Beyond T2 with three-electron density matrices: 1-azabutadiene (H₂CCHCHNH) with its H1–C1–C2–C3 dihedral at 125°, (6e, 6o)

The model geometry is planar Cs, with these bond lengths in Å: C1–C2 1.33; C2–C3 1.46; C3–N 1.26; C1–H1 1.08; C1–H2 1.08; C2–H3 1.08; C3–H4 1.09; N–H5 1.02. Angles: C3–C2–C1 123°, N–C3–C2 128°, H3–C2–C1 121°, H1–C1–C2 122°, H2–C1–C2 121°, H4–C3–C2 116°, H5–N–C3 114°. Dihedrals: N–C3–C2–C1 180°, C3–C2–C1–H1 180°, H5–N–C3–C2 0°. From there the two halves turn rigidly about C1–C2, until the dihedral H1–C1–C2–C3 is 125°. H is the Coulomb Hamiltonian of 6 electrons in the 6 natural orbitals of a singlet CASSCF/6-31G solution, with 12 inner orbitals kept full. This finite model is defined by its integrals in double precision, and its lower bounds say nothing about the continuum.

Orbitals (main atomic weights):
1: σ(C1–C2); C1 2p 37%, C2 2p 37%
2: π(C2–C3, C3–N); C3 2p 41%, N 2p 32%
3: π(C1–C2); C1 2p 41%, C2 2p 29%
4: π*(C1–C2, C3–N); C1 2p 42%, C2 2p 26%, N 2p 21%
5: π*(C2–C3, C3–N); C3 2p 43%, N 2p 24%, C2 2p 24%
6: σ*(C1–C2); C1 2p 26%, C2 2p 25%, C2 2s 24%

The determinant Φ with occupations |222000⟩ lies at −170.7752 hartree. E is H's lowest singlet eigenvalue, in millihartree (mEh) from there, and −E will be called the correlation energy. How much of the gap that the two-electron conditions leave do the four three-electron conditions close, and which of them matter?

Energy bounds are rounded outwards (lower ones down, upper ones up). The gaps and percentages that follow come from the printed numbers.

⟨H⟩ is linear in the one- and two-electron density matrices (the moments), so its minimum under conditions that every state obeys is a lower bound, here certified in interval arithmetic. The minimizing moments are called the optimum. With annihilators a, occupations n = a†a and their total N, ⟨B†B⟩ ≥ 0 for any linear combination B of monomials aa (D), a†a† (Q) or a†a (G). For aaa (T1) or a†aa (T2), the three-electron terms cancel in ⟨B†B + BB†⟩ ≥ 0. The moments are spin-invariant, and obey the sum rules ⟨X(N − 6)⟩ = ⟨XS_z⟩ = 0 for X = 1 or a†a.

Full CI (175 singlet functions) gives a state Ψ with the leading weights |222000⟩ 0.876, |220200⟩ 0.052, |211110⟩ 0.034, |202020⟩ 0.0090, |202200⟩ 0.0053, |121101⟩ 0.0045. Ψ proves E ≤ −98.2721 and is numerically exact, so a lower bound's gap to that is its own slack. With two-electron moments alone:
conditions | E ≥ | gap | gap over −E | seconds
DQG | −103.25 | 4.9779 | 5.1% | 0.2
DQG+T1 | −99.027 | 0.7549 | 0.77% | 0.3
DQG+T1+T2 | −98.3424 | 0.0703 | 0.072% | 1.6

T1 and T2 each ask only that a sum of two squares be positive. With three-electron moments as further unknowns, each square can be held positive alone: ⟨B†B⟩ ≥ 0 for B of type aaa (D3) and a†a†a† (Q3), which add up to T1, and a†aa (E3) and a†a†a (F3), which add up to T2. The sum rules, now also with X = a†a†aa, tie the 20 electron triples to the 15 pairs. The unknowns grow from 372 to 3,067, and the new conditions are matrices of these sizes.
operators | size
D3, Q3, spin 1/2 | 70
D3, Q3, spin 3/2 | 20
E3, F3, spin 1/2 | 216
E3, F3, spin 3/2 | 90

Each line below adds some of them to DQG+T1+T2. An eigenvalue is the least value of a condition's mean square over B with coefficients of norm 1, and the last column has those below −10⁻⁵ of the conditions left out, at the optimum found. That optimum is uncertified. Its three-electron moments do not enter ⟨H⟩ and need not be unique, so one violated inequality can sometimes be mended at no cost, even where the whole condition cannot.
added | E ≥ | gap over −E | share of the DQG+T1+T2 gap closed | seconds | eigenvalues
D3 and Q3 | −98.3422 | 0.071% | 0.3% | 24 | E3 −0.0012, F3 −0.0013
E3 | −98.2792 | 0.0072% | 90% | 24 | Q3 −0.00008, F3 −0.00010
F3 | −98.2814 | 0.0095% | 87% | 24 | D3 −0.00009, E3 −0.00012
E3 and F3 | −98.2738 | 0.0017% | 98% | 29 | –
all four | −98.2737 | 0.0016% | 98% | 32 | –

With D3 and Q3, the optimum violates F3, for example on orbitals 1 [σ(C1–C2)], 2 [π(C2–C3, C3–N)], 4 [π*(C1–C2, C3–N)], 5 [π*(C2–C3, C3–N)] and 6 [σ*(C1–C2)]. Take B₁ = a†₂↑a†₄↑a₂↓, B₂ = a†₄↑a†₅↑a₄↓, B₃ = a†₄↑a†₅↑a₅↓ and B₄ = a†₁↑a†₂↑a₆↓.
rounded mean of | Ψ | optimum
B₁†B₁ = (1−n₂↑)n₂↓(1−n₄↑) = n₂↓ − n₂↑n₂↓ − n₂↓n₄↑ + n₂↑n₂↓n₄↑ | 0.00692 | 0.00690
B₂†B₂ = (1−n₄↑)n₄↓(1−n₅↑) | 0.00363 | 0.00380
B₃†B₃ = (1−n₄↑)(1−n₅↑)n₅↓ | 0.00178 | 0.00180
B₄†B₄ = (1−n₁↑)(1−n₂↑)n₆↓ | 0.00021 | 0.00008
B₁†B₂ = −(1−n₄↑)a†₂↓a†₅↑a₄↓a₂↑ | −0.00041 | −0.00040
B₁†B₃ = −(1−n₄↑)a†₂↓a†₅↑a₅↓a₂↑ | −0.00185 | −0.00185
B₁†B₄ = (1−n₂↑)a†₁↑a†₂↓a₆↓a₄↑ | 0.00034 | 0.00029
B₂†B₃ = (1−n₄↑)(1−n₅↑)a†₄↓a₅↓ | 0.00179 | 0.00190
B₂†B₄ = a†₄↓a₅↑a₄↑a†₁↑a†₂↑a₆↓ = a†₁↑a†₂↑a†₄↓a₆↓a₅↑a₄↑ | −0.00005 | −0.00024
B₃†B₄ = a†₅↓a₅↑a₄↑a†₁↑a†₂↑a₆↓ = a†₁↑a†₂↑a†₅↓a₆↓a₅↑a₄↑ | −0.00005 | 0.00016
For B = B₁ − B₂ + 2B₃ − 4B₄, the last column gives ⟨B†B⟩ = 0.00690 + 0.00380 + 4×0.00180 + 16×0.00008 + 2×0.00040 − 4×0.00185 − 8×0.00029 − 4×0.00190 − 8×0.00024 − 16×0.00016 = −0.00182, against 0.00497 in Ψ. T2 lets this pass, because the optimum's ⟨BB†⟩ is about 15, which makes up for it. Imposing this 4×4 block alone gains next to nothing.

The optima can be compared with Ψ. In this selection, n with no arrow counts both spins, and S is an orbital's spin.
rounded mean of | Ψ | all four | DQG+T1+T2 | DQG
n₁ | 1.984 | 1.984 | 1.984 | 1.982
n₂ | 1.922 | 1.922 | 1.922 | 1.919
n₃ | 1.839 | 1.839 | 1.839 | 1.823
n₄ | 0.166 | 0.166 | 0.166 | 0.180
n₅ | 0.073 | 0.073 | 0.073 | 0.078
n₆ | 0.016 | 0.016 | 0.016 | 0.018
a†₄↑a†₄↓a₃↓a₃↑ | −0.219 | −0.219 | −0.219 | −0.241
a†₅↑a†₅↓a₂↓a₂↑ | −0.100 | −0.100 | −0.100 | −0.128
a†₄↑a†₄↓a₂↓a₂↑ | −0.072 | −0.072 | −0.072 | −0.069
S₄·S₅ | −0.026 | −0.026 | −0.026 | −0.019
S₂·S₃ | −0.025 | −0.025 | −0.025 | −0.018

So −98.2737 ≤ E ≤ −98.2721. The three-electron conditions divide the gap by about 0.0703/0.0016 = 44, for 20 times the run time.